The magnetization curve of the spin-1 XXZ chain with single-ion anisotropy

Each site n ∈ ℤ has a spin Sₙ of length 1 (ħ = 1), and

H = H₀ − h Sᶻ_total, with H₀ = Σₙ [SˣₙSˣₙ₊₁ + SʸₙSʸₙ₊₁ + 1.5 SᶻₙSᶻₙ₊₁ − 0.5 (Sᶻₙ)²].

Bound M, the ground state's Sᶻ per site, for h ≥ 0.

Bounds on energies, M and h are rounded outwards (lower ones down, upper ones up). Widths come from the printed bounds.

Let e(h) be the ground-state energy per site. At h = 2, the translates of

K = 0.26 (Sˣ₁Sˣ₂ + Sʸ₁Sʸ₂) + 0.48 (Sˣ₂Sˣ₃ + Sʸ₂Sʸ₃) + 0.26 (Sˣ₃Sˣ₄ + Sʸ₃Sʸ₄) + 0.44 Sᶻ₁Sᶻ₂ + 0.62 Sᶻ₂Sᶻ₃ + 0.44 Sᶻ₃Sᶻ₄ − 0.06 (Sᶻ₁)² − 0.19 (Sᶻ₂)² − 0.19 (Sᶻ₃)² − 0.06 (Sᶻ₄)² − 0.34 Sᶻ₁ − 0.66 Sᶻ₂ − 0.66 Sᶻ₃ − 0.34 Sᶻ₄

add up to H. The lowest sectors of K begin at −2.266 for total Sᶻ = 0 (19 states), −2.270 for 1 (16), −2.267 for 2 (10) and −1.781 for 3 (4). So e(2) ≥ −2.270.

Below, L ≤ e comes in the same way from clusters of up to seven spins, with optimized weights. These are separate certificates, which are not printed, and L(2) = −2.216 improves on the bound from K. A matrix-product state with ⟨H₀⟩ ≤ ε and magnetization m (both rounded safely) gives e ≤ U = ε − hm, rounded up. Reversing all spins shows that M ≥ 0 for h > 0. A ground state at h is a trial state at h′, so (h′ − h)M ≤ U(h) − L(h′), and the best h′ on each side gives the last column. A cluster certificate proves M = 1 for h > 4.501.

h | ε | m | U | L | proved M
0 | −2.1905 | 0 | −2.1905 | −2.1937 | within ±0.0079
0.4 | −2.1905 | 0 | −2.1905 | −2.1945 | 0 to 0.014
0.8 | −2.1905 | 0 | −2.1905 | −2.1968 | 0 to 0.021
1.2 | −2.1905 | 0 | −2.1905 | −2.201 | 0 to 0.032
1.6 | −2.1905 | 0 | −2.1905 | −2.207 | 0 to 0.064
2 | −2.1905 | 0 | −2.1905 | −2.216 | 0 to 0.20
2.4 | −1.5818 | 0.2747 | −2.241 | −2.267 | 0.06 to 0.40
2.8 | −1.2593 | 0.399 | −2.3765 | −2.398 | 0.27 to 0.51
3.2 | −0.896 | 0.52 | −2.56 | −2.578 | 0.40 to 0.62
3.6 | −0.4643 | 0.6469 | −2.7931 | −2.808 | 0.53 to 0.74
4 | −0.0181 | 0.7645 | −3.0761 | −3.088 | 0.67 to 0.85
4.4 | 0.5526 | 0.8998 | −3.4065 | −3.4143 | 0.79 to 0.99
4.8 | 1 | 1 | −3.8 | −3.8 | 1

The trial energy −2.1905 exceeds L(2) by at most 0.0255, so M ≤ 0.0255/(2 − h) below 2. For 0 < h ≤ 1.5, this keeps M within 0 to 0.051. The trial state at h = 0 has, averaged over n, ⟨SˣₙSˣₙ₊₁ + SʸₙSʸₙ₊₁⟩ = −0.400, ⟨SᶻₙSᶻₙ₊₁⟩ = −0.885 and ⟨(Sᶻₙ)²⟩ = 0.926.

At h = 1.2, the rows 0 and 2 give (−2.1937 + 2.1905)/1.2 ≤ M ≤ (−2.1905 + 2.216)/0.8. That interval depends on the cluster as follows. The row S₁…S₄ beats the −2.270 of K on the same cluster, because K has simple weights in place of the optimal ones.

cluster | L(0) | L(2) | M(1.2) | width, as a part of saturation | time
S₁S₂ | −2.733 | −2.733 | 0 to 0.68 | 68% | 0.04 s
S₁S₂S₃ | −2.252 | −2.36 | 0 to 0.22 | 22% | 0.07 s
S₁…S₄ | −2.236 | −2.267 | 0 to 0.096 | 9.6% | 0.08 s
S₁…S₅ | −2.203 | −2.246 | 0 to 0.070 | 7.0% | 0.6 s
S₁…S₆ | −2.1982 | −2.222 | 0 to 0.040 | 4.0% | 2 s
up to 7 spins | −2.1937 | −2.216 | 0 to 0.032 | 3.2% | 7 s

The rounded table can't prove an exactly flat plateau, but it limits how wide one can be. A state of magnetization M has ⟨H₀⟩ ≥ L + hM for every row of the first table. To be a ground state it must lie at or below every trial energy, which is possible only between the fields listed here for chosen values of M.

M | ⟨H₀⟩ ≥ | lowest h | highest h
0 | −2.1937 | 0 | (−1.5818 + 2.1937)/0.2747 ≤ 2.23
1/2 | −0.978 | (−0.978 + 1.2593)/(0.5 − 0.399) ≥ 2.78 | (−0.4643 + 0.978)/(0.6469 − 0.5) ≤ 3.50